Bose–Bose mixture on the tetragonal lattice at filling 1 + 1

Each site of the infinite tetragonal lattice (square layers directly above one another) holds any number of bosons a and b, with n = n_a + n_b. A site has 4 in-plane bonds and 2 interlayer bonds.
H = −Σ_in-plane K_ij − ½ Σ_interlayer K_ij + Σ u_i, with K_ij = a_i†a_j + b_i†b_j + h.c. and u = 6n_a(n_a − 1) + 6n_b(n_b − 1) + 6n_a n_b.
Bound e, the lowest energy per site at mean density ⟨n_a⟩ = 1 and ⟨n_b⟩ = 1.

Bounds and percentage ranges are rounded outwards (lower ends down, upper ends up). Gaps and other percentages come from the printed numbers.

Anderson's bound writes H as a sum of overlapping cluster Hamiltonians h, each at least its lowest level. A chemical potential handles the density: replacing u by v = u − 5.4n shifts e by −10.8. Each h conserves N = Σ n, so small N can be diagonalized (levels at or near the minimum are rounded down, to certified floors). For the tail of large N, h is bounded by a sum of one-site floors, since ±K_ij ≤ n_i + n_j, and minimizing over the composition gives u ≥ (9/2)n² − 6n.
An in-plane bond has h = −K₁₂ + 0.2(v₁ + v₂). On |ab, ab⟩, |a², b²⟩, |ab², a⟩, |a²b, b⟩, |a²b², 0⟩ (symmetrized) it is [−1.92, 0, −2, −2, 0; 0, 0.48, −√2, −√2, 0; −2, −√2, 0.48, 0, −√2; −2, −√2, 0, 0.48, −√2; 0, 0, −√2, −√2, 5.28]. For N = 0…5 the lowest levels, with their (N_a, N_b), are 0, −2.08 (1, 0), −3.648 (1, 1), −4.2376 (2, 1), −4.2385 (2, 2), −3.023 (3, 2). For whole n the floor is 0.9n² − 3.28n ≥ 2n − 7.74 on each end, so h ≥ 2N − 15.48, which is at least −3.48 from N = 6 on.
An interlayer bond has 1/2 times the h of an in-plane bond.
So e ≥ 10.8 + 2 × (−4.2385) − 2.1193 ≥ 0.203.

Trial states bound e from above. The best Gutzwiller product of one-site states that was found has probabilities P(0), P(1), … ≈ 0.016, 0.233, 0.514, 0.210, 0.026, 0.001, <0.001, … with |⟨a⟩| = 0.87 and |⟨b⟩| = 0.87. From its unrounded amplitudes, on-site energy 10.338 and hopping −7.6035 give e ≤ 2.735. Products of clusters of 2 sites, holding 1/4 of the in-plane bonds, give 2.696.

In the table, a cluster's bonds first have equal weights within a class, each with its share of its ends. Then each u, n_a, n_b and bond gets its own weight. The chemical potential is optimized for every entry. Sectors up to the listed N are certified one by one, on symmetric states, which hold the lowest level by Perron–Frobenius. Gaps from the reweighted bounds to 2.696 are relative to T = 7.61, the size of the hopping energy in the cluster product.
clusters | sites | N ≤ | states in the largest sector | e ≥ (equal) | e ≥ (reweighted) | gap | seconds
bonds | 2, 2 | 18 | 50 | 0.203 | 0.203 | 33% | 1
pairs of adjacent bonds of one class | 3, 3 | 10 | 225 | 1.068 | 1.141 | 20% | 1
4-rings | 4, 4 | 12 | 1776 | 1.471 | 1.477 | 16% | 4

For the 4-rings, leaving the weights of n, of u or of the bonds unoptimized gives 1.477, 1.472 or 1.471. With all weights free, also making equivalent sites agree on every P(n) up to n = 5 adds nothing visible. Thus 1.477 ≤ e ≤ 2.696, and the Gutzwiller bound is too high by 0.51% to 17% of T.

With the hopping scaled by s, using reweighted pairs of adjacent bonds of one class:
s | e ≥ | Gutzwiller e ≤
1/4 | 5.699 | 6.001
1/2 | 4.699 | 5.828
3/4 | 3.093 | 4.513
5/4 | −0.987 | 0.754
3/2 | −3.213 | −1.344
2 | −7.828 | −5.747
As e is concave in s, the true hopping energy at s = 1 is at least (−7.828 − 2.696)/1 = −10.524 and at most (2.696 − 4.699)/0.5 = −4.006.